Driven Jaynes–Cummings model: lowest level of a sector

A doublet (σz = ±1, σ₊ = σ₋† = |↑⟩⟨↓|) couples to an untruncated oscillator a. In units of a's quantum,
H = a†a + 0.25σz + 0.8(aσ₊ + a†σ₋) + (σ₊ + σ₋).
Enclose the lowest energy E among the states that H connects to |0,↓⟩ (no quanta).

Bounds are rounded outwards (lower ones down, upper ones up). Gaps, misses and percentage errors come from the printed numbers.

aσ₊ annihilates |0,↓⟩, and σ₊ and a†σ₋ alternately generate |0,↓⟩, |0,↑⟩, |1,↓⟩, |1,↑⟩, |2,↓⟩, …. In this chain d(n) = ⟨n|H|n⟩ and β(n) = ⟨n−1|H|n⟩², counting sites from 0.
|j,↓⟩: d(2j) = j − 0.25, β(2j) = 0.64j.
|j,↑⟩: d(2j+1) = j + 0.25, β(2j+1) = 1.
Thus d = −0.25, 0.25, 0.75, 1.25, 1.75, 2.25, 2.75, 3.25, … and β = 0, 1, 0.64, 1, 1.28, 1, 1.92, 1, ….

For any weight q > 0, a link can lower the energy by at most qψ(n)² + (β/q)ψ(n−1)², by a completed square. So H ≥ diag R, with R(n) = d(n) − q(n) − β(n+1)/q(n+1) and q(0) = 0. The weights q(2j) = j and q(2j+1) = 1 give
R(2j) = j − 0.25 − j − 1 = −1.25,
R(2j+1) = j + 0.25 − 1 − 0.64 = j − 1.39.
So R = −1.25, −1.39, −1.25, −0.39, −1.25, … and E ≥ R(1) = −1.39.

Now keep sites 0 to 6 exact. For the tail, q(2j) = 0.8j and q(2j+1) = 1.6 give
R(2j) = j − 0.25 − 0.8j − 0.625 = 0.2j − 0.875,
R(2j+1) = j + 0.25 − 1.6 − 0.8 = j − 2.15.
Beyond site 6, R(n) ≥ R(8) = −0.075 ≥ x = −1.22, so there the pivots of H − x, eliminated inwards by p(n) = d(n) − x − β(n+1)/p(n+1), are at least q(n). From q(7) = 1.6, rounding down:
p(6): 3.97 − 1/1.6 → 3.345
p(5): 3.47 − 1.92/3.345 → 2.896
p(4): 2.97 − 1/2.896 → 2.624
p(3): 2.47 − 1.28/2.624 → 1.982
p(2): 1.97 − 1/1.982 → 1.465
p(1): 1.47 − 0.64/1.465 → 1.033
p(0): 0.97 − 1/1.033 → 0.001
All are positive, so E ≥ −1.22. The state ψ = (50, −48, 26, −13, 6, −2, 1) has Σψ² = 5690 and Σdψ² = −625 + 576 + 507 + 211.25 + 63 + 9 + 2.75 = 744, and the links subtract 2(2400√1 + 1248√0.64 + 338√1 + 78√1.28 + 12√1 + 2√1.92) ≥ 7678.8, so ⟨H⟩ ≤ (744 − 7678.8)/5690 ≤ −1.218.

The coupling lowers the level by S = d(0) − E ≈ 0.969. Each row is a separate certificate, whose pivots keep more digits than the worked ones.
last site kept | lower (pivots) | upper (chain cut there) | gap/S | time
1 | −1.42 | −1.03 | 0.40 | 2 ms
2 | −1.236 | −1.170 | 0.068 | 2 ms
4 | −1.2209 | −1.2173 | 0.0037 | 2 ms
5 | −1.21921 | −1.21871 | 5.2e-4 | 3 ms
7 | −1.2189961 | −1.2189915 | 4.7e-6 | 3 ms
9 | −1.218994343 | −1.218994321 | 2.3e-8 | 3 ms

The bound −1.39 misses by 18% of S, of which 65% is ⟨R⟩ − R(1) and 35% the dropped squares. Uncertified, ⟨a†a⟩ ≈ 0.166 and ⟨σz⟩ ≈ −0.122.

Second-order perturbation theory about site 0 gives −0.25 − 1/0.5 ≈ −2.250, which is too low by 106% of S. Fourth order adds (1/0.5²)(1/0.5 − 0.64/1) ≈ 5.440, and the sum, 3.190, is too high by 455% of S.

With the couplings scaled by λ, new round weights, and the miss and S taken from each row's upper bound:
λ | bound from the least R | E | its miss/S
0.25 | −0.3750 | [−0.3593, −0.3592] | 14%
0.5 | −0.6500 | [−0.5992, −0.5991] | 15%
1.5 | −2.390 | [−1.940, −1.939] | 27%
2 | −3.560 | [−2.742, −2.741] | 33%
3 | −7.01 | [−4.58, −4.57] | 56%